Bottom of the lowest band, from local energies, in a one-dimensional lattice without a centre of inversion

A particle in the infinite continuum has H = −∇² + V, where

V = −0.6 C₁ + 0.2 C₂
C₁ = sin x
C₂ = cos 3x

Here x is the position times the lattice's wave number b, and energies are in units of ħ²b²/2m. Bound the least energy E₀, which is measured from V's mean.

Bounds are rounded outwards (lower ones down, upper ones up). Percentages come from the printed numbers.

Term by term V ≥ −(0.6×1 + 0.2×1) = −0.8, and subdividing the cell proves V ≥ v = −0.74. To improve on E₀ ≥ −0.74, write H = (∇ + ∇S)†·(∇ + ∇S) + ε, with S real and periodic. Here ε = V + ∇²S − |∇S|² is the local energy of exp(−S). The first term is nonnegative and annihilates exp(−S), so min ε ≤ E₀ ≤ max ε (Barta).

Build S from C₁ and C₂. Each symmetrized wave C below has −∇²C = tC, so its coefficient in ∇Cᵢ·∇Cⱼ is that in CᵢCⱼ times (tᵢ + tⱼ − t)/2.

wave | t | size at most
C₁ | 1 | 1
C₂ | 9 | 1
C₃ = cos 2x | 4 | 1
C₄ = sin 2x | 4 | 1
C₅ = sin 4x | 16 | 1
C₆ = cos 6x | 36 | 1

C₁² = 1/2 − (1/2) C₃, so |∇C₁|² = 1/2 + (1/2) C₃
C₁C₂ = −(1/2) C₄ + (1/2) C₅, so ∇C₁·∇C₂ = −(3/2) C₄ − (3/2) C₅
C₂² = 1/2 + (1/2) C₆, so |∇C₂|² = 9/2 − (9/2) C₆

For S = s₁C₁ + s₂C₂, ε has mean −0.5 s₁² − 4.5 s₂², and its terms include C₁ times −0.6 − s₁ and C₂ times 0.2 − 9 s₂.

The coefficients −0.6 and 1/45 would make ∇²S cancel V. Tuned for a term-by-term estimate, S = −0.43 C₁ + 0.022 C₂ gives
ε = −0.094628 − 0.17 C₁ + 0.002 C₂ − 0.09245 C₃ − 0.02838 C₄ − 0.02838 C₅ + 0.002178 C₆.
The waves add up to at most 0.3234 in size, so E₀ ≥ −0.419.

Tuned for the true minimum, S = −0.35 C₁ + 0.023 C₂ gives
ε = −0.0636305 − 0.25 C₁ − 0.007 C₂ − 0.06125 C₃ − 0.02415 C₄ − 0.02415 C₅ + 0.0023805 C₆.
At x = π/2, ε ≈ −0.255, and subdivision proves −0.267 ≤ ε ≤ 0.25 everywhere.

Since min ε is concave in S, it can be maximized numerically, and then proved by subdivision. The listed waves join S in order of their terms' sizes in the last ε above. The shortfall is measured from the upper end of −0.16077 ≤ E₀ ≤ −0.16076, which Ritz's method and a Schur complement give in 53 fully symmetric functions (the ground state is positive, so it has that symmetry).

waves in S | rounded coefficients of C₁, C₂ | E₀ ≥ | relative shortfall | time
C₁ and C₂ | −0.35, 0.023 | −0.267 | 66% | 10 ms
+ C₃, C₄ | −0.50, 0.018 | −0.190 | 18% | 17 ms
+ C₅, C₆ | −0.52, 0.019 | −0.179 | 11% | 17 ms
+ 6 more from the previous row's ε | −0.51, 0.019 | −0.173 | 7.6% | 24 ms
+ 12 more from the previous row's ε | −0.52, 0.019 | −0.1705 | 6.1% | 35 ms

Add one wave to C₁ and C₂ and optimize again. C₃ with a rounded coefficient of −0.025 gives E₀ ≥ −0.205 (removing 58% of the shortfall), C₄ with −0.014 gives −0.226 (39%), C₅ with −0.0035 gives −0.228 (37%) and C₆ with 0.00072 gives −0.248 (18%).

Second-order perturbation theory gives −0.6²×(1/2)/1 − 0.2²×(1/2)/9 ≈ −0.1822, which is provably too low, by about 13% of |E₀|.